Ground-state bootstrap of three coupled Kerr oscillators

Bosonic modes a, b and c have, with no cut-off on the number of quanta,
  H = a†²a² − a†a + 2b†²b² + 2c†²c² + 2c†c − 2(a†b + b†a) − (b†c + c†b) + 2(a†c + c†a).
Bound its lowest eigenvalue E₀ on both sides.

Bounds, including derived ones, are rounded outwards (lower ones down, upper ones up). Widths, growth factors and percentages come from the printed numbers.

H conserves a†a + b†b + c†c. Means are taken in a ground state, averaged over all phase rotations that fix H and complex conjugation, so they are real. The equations of motion are
  [a, H] = 2a†a² − a − 2b + 2c
  [b, H] = 4b†b² − 2a − c
  [c, H] = 4c†c² + 2a − b + 2c
Stationarity, ⟨[O, H]⟩ = 0, gives
  O = a†b: −2⟨a†b†a²⟩ + 4⟨b†²ab⟩ − 2⟨a†a⟩ + ⟨b†a⟩ − ⟨c†a⟩ + 2⟨b†b⟩ − 2⟨c†b⟩ = 0
  O = c†b: 4⟨b†c†b²⟩ − 4⟨c†²bc⟩ − 2⟨b†a⟩ − 2⟨c†a⟩ + ⟨b†b⟩ − 2⟨c†b⟩ − ⟨c†c⟩ = 0
  O = c†a: 2⟨a†c†a²⟩ − 4⟨c†²ac⟩ − 2⟨a†a⟩ + ⟨b†a⟩ − 3⟨c†a⟩ − 2⟨c†b⟩ + 2⟨c†c⟩ = 0
No operator lowers the ground energy, so ⟨O†[H, O]⟩ ≥ 0:
  O = a: −2⟨a†²a²⟩ + ⟨a†a⟩ + 2⟨b†a⟩ − 2⟨c†a⟩ ≥ 0
  O = a†: 2⟨a†²a²⟩ + 3⟨a†a⟩ − 2⟨b†a⟩ + 2⟨c†a⟩ − 1 ≥ 0
  O = b: −4⟨b†²b²⟩ + 2⟨b†a⟩ + ⟨c†b⟩ ≥ 0
  O = b†: 4⟨b†²b²⟩ − 2⟨b†a⟩ + 8⟨b†b⟩ − ⟨c†b⟩ ≥ 0
  O = a†a: 2⟨b†a⟩ − 2⟨c†a⟩ ≥ 0
  O = a†b: 2⟨a†²b†a²b⟩ − 4⟨a†b†²ab²⟩ + 2⟨a†b†a²⟩ + 3⟨a†b†ab⟩ + ⟨a†c†ab⟩ − 2⟨b†²ab⟩ + 2⟨b†c†ab⟩ − 4⟨b†²b²⟩ + 2⟨b†a⟩ − ⟨b†b⟩ + ⟨c†b⟩ ≥ 0

For a short certificate, H equals −6.5 + 1.781(c†²)(c²) + Σ v†Gv, where the positive pivots of G's Gaussian elimination show that it is a sum of squares:
  v = (c†c, b†b, b†a, a†b, a†a, 1), G = [0.219, 0, 0, 0, 0, −0.2145; 0, 2, −0.376, 0.376, −0.207, −1.359; 0, −0.376, 0.17, 0, 0.206, −0.314; 0, 0.376, 0, 0.244, −0.206, −0.187; 0, −0.207, 0.206, −0.206, 1, −1.995; −0.2145, −1.359, −0.314, −0.187, −1.995, 6.5], pivots ≈ 0.22, 2.0, 0.099, 0.12, 0.032, 0.099
    v†Gv = a†²a² + 2b†²b² + 0.219c†²c² − 2.82a†a − 1.083(a†b + b†a) − 0.474b†b − 0.21c†c + 6.5
  v = (c, b, a), G = [2.21, −1, 2; −1, 0.474, −0.917; 2, −0.917, 1.82], pivots ≈ 2.2, 0.022, 0.0033
    v†Gv = 1.82a†a − 0.917(a†b + b†a) + 2(a†c + c†a) + 0.474b†b − (b†c + c†b) + 2.21c†c
So E₀ ≥ −6.5. With squares only, the optimum has ⟨(a†a + b†b + c†c − 3)(a†a + b†b + c†c − 4)⟩ = −0.044, which no whole number of quanta allows. Imposing the sign of such products, near the mean numbers that diagonalization gives for the Kerr modes and their total, closes 0.58% of its distance from the best upper bound found below.

By themselves, squares O†O with O above degree 2 add nothing, since their leading terms can't cancel. They count in the rows that impose both ⟨O†O⟩ ≥ 0 and ⟨O†[H, O]⟩ ≥ 0, which do not use the products. The table has the least and greatest ⟨H⟩ that the constraints allow, for all O up to a degree, from exactly checked semidefinite duals. The width between them is relative to 1.96, the best upper bound's gain over the best coherent state, whose energy is about −3.386.

constraints | free moments | lower | upper | width | seconds
squares only | 27 | −5.51217 | none | — | 0.05
squares and such products | 27 | −5.51123 | none | — | 0.09
both, degree 2 | 51 | −5.51 | −1.26 | 2.2 | 0.1
both, degree 3 | 124 | −5.400 | −5.07 | 0.17 | 2

A trial state with 18 oscillator states a mode gives E₀ ≤ −5.350. With constraints left out at degree 3, each bound's distance from the opposite end of the best interval, [−5.400, −5.350], grows by the factor in brackets:

restriction | lower | upper
O above degree 2 only annihilates | −5.49 (×2.8) | −1.59 (×12)
O above degree 2 has at most one creation operator | −5.401 (×1.0) | −1.69 (×11)
no O above degree 2 mixes modes | −5.51 (×3.2) | −2.22 (×9.6)
⟨O†[H, O]⟩ ≥ 0 only to degree 2, stationarity kept | −5.401 (×1.0) | −1.69 (×11)
⟨O†O⟩ only to degree 2 | −5.48 (×2.6) | −4.76 (×1.9)

With ⟨H⟩ at most the trial state's energy, the constraints bound other means, beside uncertified values.

mean of | certified at degree 3 | an optimum with squares only
a†a | [1.81, 2.15] | 1.99
b†b | [0.85, 1.01] | 0.92
c†c | [0.33, 0.51] | 0.44
a†²a² | [1.9, 3.1] | 2.48
a†b + b†a | [2.28, 2.67] | 2.49
a†b†ab | [1.22, 1.82] | 1.55

The best coherent state, rounded to a = 1.3, b = 0.8 and c = −0.5, gives E₀ ≤ −3.349. On the Fock states |1, 1, 1⟩, |1, 2, 0⟩, |2, 0, 1⟩, |2, 1, 0⟩, |3, 0, 0⟩,
  H = [1, −√2, −2√2, 2√2, 0; −√2, 3, 0, −4, 0; −2√2, 0, 2, −1, 2√3; 2√2, −4, −1, 0, −2√3; 0, 0, 2√3, −2√3, 3],
and the vector (−0.57, 0.4, −0.39, 1, 0.61) gives E₀ ≤ −4.93. The ratio ⟨a†²a²⟩/⟨a†a⟩² is in [0.41, 0.95], so the number distribution is narrower than Poisson's.